Ising triangular-lattice fragment of four spins with a uniform cavity mode

With Pauli matrices X, Y, Z, and no cut-off on the quanta, whose energy is the unit,
H = h + a†a + gV(a + a†), g = 0.2,
h = X₁ + X₂ + X₃ + X₄ − 0.5(Z₁Z₂ + Z₂Z₃ + Z₂Z₄ + Z₃Z₄),
V = X₁ + X₂ + X₃ + X₄.
Enclose the lowest energy E.

Bounds are rounded outwards (lower ones down, upper ones up). Gaps come from the printed numbers.

h has the lowest level −4.299. With |A|² = A†A, dropping |a + gV|² leaves h − 0.04V² ≥ −4.893, where
V² = 4 + 2(X₁X₂ + X₁X₃ + X₁X₄ + X₂X₃ + X₂X₄ + X₃X₄).
The bound ignores the commutators
C = [h, V] = −i(Y₁Z₂ + Z₁Y₂ + Y₂Z₃ + Z₂Y₃ + Y₂Z₄ + Z₂Y₄ + Y₃Z₄ + Z₃Y₄),
D = [V, C] = −4(Y₁Y₂ − Z₁Z₂ + Y₂Y₃ − Z₂Z₃ + Y₂Y₄ − Z₂Z₄ + Y₃Y₄ − Z₃Z₄),
C†C = 8 + 2(X₁X₂ + Y₁Y₃ + Z₁Z₃ + Y₁Y₄ + Z₁Z₄ + X₂X₃ + Y₂Y₃ + Z₂Z₃ + X₂X₄ + Y₂Y₄ + Z₂Z₄ + X₃X₄ + Y₃Y₄ + Z₃Z₄) + 2(Y₁Z₂Y₃Z₄ + Y₁Z₂Z₃Y₄ + Z₁Y₂Y₃Z₄ + Z₁Y₂Z₃Y₄).

Eigenstates have ⟨[H, Va]⟩ = ⟨(C − V)a − gV²⟩ = 0. Adding cg times this and its adjoint turns the square into |a + g(1 − c)V − gcC|², and leaves h − g²[(1 + c²)V² − c(1 − c)D + c²C†C]. Its lowest level, a lower bound on E for any c, is at least −4.885 at c = 0.03, −4.882 at 0.05, −4.879 at 0.1, −4.883 at 0.15 and −4.896 at 0.2 (near the best of eleven values tried, 7 ms in all). For c = 0.1 the operator is
h − 0.0404V² + 0.0036D − 0.0004C†C = −0.1648 + X₁ + X₂ + X₃ + X₄ − 0.0816(X₁X₂ + X₂X₃ + X₂X₄ + X₃X₄) − 0.0144Y₁Y₂ − 0.4856Z₁Z₂ − 0.0808(X₁X₃ + X₁X₄) − 0.0008(Y₁Y₃ + Z₁Z₃ + Y₁Y₄ + Z₁Z₄) − 0.0152(Y₂Y₃ + Y₂Y₄ + Y₃Y₄) − 0.4864(Z₂Z₃ + Z₂Z₄ + Z₃Z₄) − 0.0008(Y₁Z₂Y₃Z₄ + Y₁Z₂Z₃Y₄ + Z₁Y₂Y₃Z₄ + Z₁Y₂Z₃Y₄).

The adiabatic bound works with the coordinate q = (a + a†)/2 instead. The zero-point energy of an oscillator of frequency κ gives a†a ≥ (1 − κ²)q² − (1 − κ)/2, and what is left can be minimized at each q. The lowest level of h + 0.4qV is concave in q, so it lies above its chords, and its slope is at most 1.6 in size. At q = −1, −0.8, …, 1 it is at least −2.938, −3.188, −3.452, −3.727, −4.01, −4.3, −4.594, −4.893, −5.194, −5.498, −5.804. With κ = 0.35 the worst piece is −4.274 − 1.53q + 0.8775q² − 0.325, at q ≈ 0.872, so E ≥ −5.266. A finer and wider grid gives −5.266 at κ = 0.35, and a coherent state at q = 0.75 gives E ≤ −4.859.

Ritz gives −4.696 with 1 quantum, −4.820 with 2, −4.8635 with 4 and −4.8649624 with 8. From below, E ≥ x if every 16×16 pivot Fₙ = h + n − x − (n + 1)g²VFₙ₊₁⁻¹V is positive, where a completed square shows Fₙ ≥ n/2 for large n. With that and Ritz at 16 quanta, E is in [−4.8649627, −4.8649626] (30 ms). Relative to the shift from h's level (≈ 0.566) the gaps are 5.0% (square), 2.5% (commutator) and 71% (adiabatic).

uncertified means | h | V² | D | C†C
lowest level at c = 0 | −4.29 | 15.01 | 7.67 | 16.03
at c = 0.1 | −4.29 | 15.11 | 7.29 | 16.04
Ritz state, with ⟨a†a⟩ ≈ 0.58 | −4.28 | 15.18 | 6.92 | 16.05

As g varies, with the lower bounds on the left:
g | square | commutator (c) | adiabatic (κ) | E | coherent state
0.05 | −4.336 | −4.335 (0.1) | −4.493 (0.82) | [−4.334, −4.333] | −4.332
0.1 | −4.447 | −4.442 (0.1) | −4.712 (0.65) | [−4.438, −4.437] | −4.434
0.15 | −4.632 | −4.622 (0.1) | −4.965 (0.45) | [−4.614, −4.613] | −4.608
0.2 | −4.893 | −4.879 (0.1) | −5.266 (0.35) | [−4.865, −4.864] | −4.859
0.3 | −5.652 | −5.630 (0.1) | −6.060 (0.15) | [−5.609, −5.608] | −5.602
0.4 | −6.732 | −6.706 (0.05) | −7.155 (0.1) | [−6.684, −6.683] | −6.679